Delsarte–Yudin bounds for 24 particles on the sphere S⁴ with the double-Gaussian potential exp(−r²) − 0.25 exp(−0.25r²)

N = 24 classical particles lie on the unit sphere in ℝ⁵, and r is the chord between two. The energy E sums exp(−r²) − 0.25 exp(−0.25r²) over all 276 pairs, and E₀ is its minimum. Particles may coincide.

Bounds are rounded outwards (lower ones down, upper ones up). Gaps and the slack on the trial come from the printed bounds.

Write exp(−r²) − 0.25 exp(−0.25r²) as f(t), with t = x·y = 1 − r²/2. The zonal polynomials of S⁴ are P₁ = t, P₂ = (5t² − 1)/4, P₃ = (7t³ − 3t)/4, P₄ = (21t⁴ − 14t² + 1)/8, P₅ = (33t⁵ − 30t³ + 5t)/8, … By the addition theorem, each structure factor S_k = 1 + (1/12) Σ_pairs P_k(t) is a sum of squares. For h = Σ c_k P_k,
E = 288 c₀ − 12 h(1) + Σ_pairs (f − h) + 12 Σ_(k≥1) c_k S_k,
so E₀ ≥ 288 c₀ − 12 h(1) if h ≤ f and c₁, c₂, … ≥ 0. Numerically f = 0.0423 + 0.280 P₁ + 0.254 P₂ + 0.122 P₃ + 0.0399 P₄ + 0.00998 P₅ + 0.00202 P₆ + 0.000342 P₇ + (4.97×10⁻⁵) P₈ + … No coefficient with 1 ≤ k ≤ 20 is below −10⁻⁵.

Linear programs find h, and interval arithmetic proves h ≤ f. The dual optimum (uncertified) gives a particle w partners at each contact point t, and its first negative S_k shows the least degree worth trying next.
degree | t (w) with w ≥ 0.01 | f(t) | lower bound | next S_k ≤ −0.002 (k ≤ 20) | seconds
1 | −0.043 (23) | −0.024 | −6.8 | S₂ = −4.7 | 0.04
2 | −1 (3.5), 0.127 (19.5) | −0.074, 0.013 | −0.05 | S₃ = −4.3 | 0.06
3 | −0.521 (9.6), 0.299 (13.4) | −0.069, 0.07 | 3.271 | S₄ = −0.64 | 0.06
4 | −1 (0.53), −0.444 (10), 0.322 (12.4) | −0.074, −0.066, 0.08 | 3.4382 | S₇ = −0.37 | 0.04
7 | −0.949 (0.7), −0.435 (9.9), 0.323 (12.4) | −0.074, −0.065, 0.08 | 3.4416 | – | 0.07

The best of 300 descents has, numerically, 8 kinds of site, with t from −0.741 to 0.487. Its S_k start 1.2×10⁻⁵, 2.0×10⁻⁶, 0.0016, 0.025, 2.1, 1.6, 0.58, 0.74. Its verified energy gives 3.4416 ≤ E₀ ≤ 3.5056. Random positions average 11.687, so the correlation energy (the amount that the upper bound saves) is 8.181. Relative to the correlation energy, the gap is 126% at degree 1, 43% at 2, 2.9% at 3, 0.82% at 4 and 0.78% at 7.

A short certificate is exactly
h = 0.040176 + 0.27247 P₁ + 0.23927 P₂ + 0.10324 P₃ + 0.0226 P₄,
with h ≤ f proved on 12 subintervals. It has h(1) = 0.677756 against f(1) = 0.75, so E₀ ≥ 3.4376. Its slack on the trial is 0.0680. From unrounded values, the S_k supply 13.0% of that, including S₃ (2.9%) and S₄ (10.1%). The table shares out the rest, assigning the trial's pairs to the nearest local minimum of f − h.
t | P₁, P₂, P₃, P₄ | f | h | pairs | share of slack
−1 | −1, 1, −1, 1 | −0.073654 | −0.073664 | 10 | 7.5%
−0.444 | −0.444, −0.004, 0.18, −0.118 | −0.065757 | −0.065758 | 106 | 20.3%
0.322 | 0.322, −0.12, −0.183, −0.028 | 0.079569 | 0.079566 | 160 | 59.2%

The same h gives E₀ ≥ 0.020088N² − 0.338878N for every N.
N | lower | upper
22 | 2.2672 | 2.3198
23 | 2.8323 | 2.9066
24 | 3.4376 | 3.5056
25 | 4.0830 | 4.1527
26 | 4.7686 | 4.8474